An exciton in one subband of a thick well

The attraction v is the mean of 1/√(r² + z²) over a Gaussian separation z with standard deviation w = 0.25. In excitonic units the relative motion in the continuum plane has H = −½∇² + V, with V = −v. Enclose E, the lowest level with angular momentum m = 0.

Bounds are rounded outwards (lower ones down, upper ones up), and coefficients so as to lower each tangent and raise the parabola. Gaps and percentages come from the printed numbers.

Near 0, v ≈ 3.192 ln(0.5298/r), and far out v ≈ 1/r − 0.03125/r³. Since V ≥ −1/r, the Coulomb level with no nodes, n = 1/2, gives E ≥ −1²/(2·0.5²) = −2. V is convex in 1/r, so it lies above its tangent at r = 0.37, −0.466 − 0.6955/r. Hence E ≥ −0.466 − 0.6955²/(2·0.5²) ≥ −1.434. V is concave in r², so it lies below the parabola −1.312 + 0.351r² that touches at r = 1.1. Its frequency is ω = √0.702, so E ≤ −1.312 + ω ≤ −0.474.

The positive function ψ = (r + 0.16)^(0.224) exp(−1.488r) has
  Hψ/ψ = V − 1.107072 + 0.044/r + 1.033312/(r + 0.16) + 0.086912/(r + 0.16)².
Interval arithmetic shows that this exceeds −1.12 everywhere, so by Barta's theorem E does too.
Some values, each from the unrounded v:
r | r·v | V | tangent | parabola | Hψ/ψ
0.02 | 0.209 | −10.5 | −35.2 | −1.31 | −0.959
0.08 | 0.495 | −6.19 | −9.16 | −1.31 | −0.934
0.2 | 0.737 | −3.68 | −3.94 | −1.30 | −1.03
0.4 | 0.881 | −2.20 | −2.20 | −1.26 | −1.08
0.6 | 0.934 | −1.56 | −1.63 | −1.19 | −1.08
0.8 | 0.959 | −1.20 | −1.34 | −1.09 | −1.08
1 | 0.972 | −0.972 | −1.16 | −0.961 | −1.08
2 | 0.992 | −0.496 | −0.814 | 0.0920 | −1.08
4 | 0.998 | −0.250 | −0.640 | 4.30 | −1.09

Temple's E ≥ ⟨H⟩ − variance/(ρ − ⟨H⟩) needs a floor ρ under all but one level of m = 0. The tangent at r = 2.3, with n = 3/2, gives −0.0049 − 0.9831²/(2·1.5²) ≥ −0.2197. That is used as ρ. The trial φ = (1 + 2.3r)exp(−2.3r) has Hφ = (5.29 − 6.0835r)exp(−2.3r) + Vφ, so ⟨H⟩ ≈ 0.882 − 1.924 = −1.042, the first term being kinetic, with variance 0.179. Subtracting 0.179/0.822 gives E ≥ −1.26.

Lehmann's and Ritz's bounds from (1 + αr)exp(−αr), with a geometric sequence of α chosen afresh in each row. The moments (uncertified) are Ritz's, and the variance is that of the mixture with the highest Temple bound. Gaps are relative to the binding at the best upper bound.
functions | first α | ratio | ⟨r⟩ | ⟨v⟩ | variance | lower | upper | gap/binding | seconds, given the α
1 | 2.3 | – | 0.676 | 1.92 | 0.18 | −1.26 | −1.04 | 0.21 | 0.04
2 | 2 | 3 | 0.751 | 1.81 | 0.020 | −1.090 | −1.065 | 0.023 | 0.03
3 | 2 | 3 | 0.752 | 1.80 | 0.0069 | −1.0742 | −1.0660 | 0.0077 | 0.03
5 | 1 | 2 | 0.796 | 1.76 | 0.0040 | −1.0722 | −1.0690 | 0.0030 | 0.05
8 | 0.9 | 2 | 0.796 | 1.76 | 6.4e-5 | −1.069342 | −1.069266 | 7.1e-5 | 0.07
12 | 0.9 | 2 | 0.796 | 1.76 | 1.7e-5 | −1.069287 | −1.069266 | 2.0e-5 | 0.1
17 | 1 | 1.5 | 0.796 | 1.76 | 3.2e-6 | −1.0692765 | −1.0692746 | 1.8e-6 | 0.1

So −1.0692765 ≤ E ≤ −1.0692746. Half of the variance comes from r < 0.061 with one function, and from r < 4.1 with 17. Relative to the binding energy, the earlier lower bounds fall short of the best upper one by 87% (Coulomb), 34% (tangent) and 4.7% (Barta).

Some low levels:
m, level | tangent | parabola | lower | upper
0, 1 | −1.434 | −0.474 | −1.0693 | −1.0692
1, 1 | −0.2197 | −0.1244 | −0.2152 | −0.2151
0, 2 | −0.2197 | −0.0554 | −0.1781 | −0.1779
2, 1 | −0.08 | −0.0554 | −0.0798 | −0.0797
1, 2 | −0.08 | −0.0311 | −0.0786 | −0.0785
0, 3 | −0.08 | −0.01998 | −0.0700 | −0.0698
So 2p lies at least 0.037 below 2s, with which 1/r makes it degenerate. The first two s levels' upper bounds give binding energies in the ratio 6.0, against 9 for 1/r.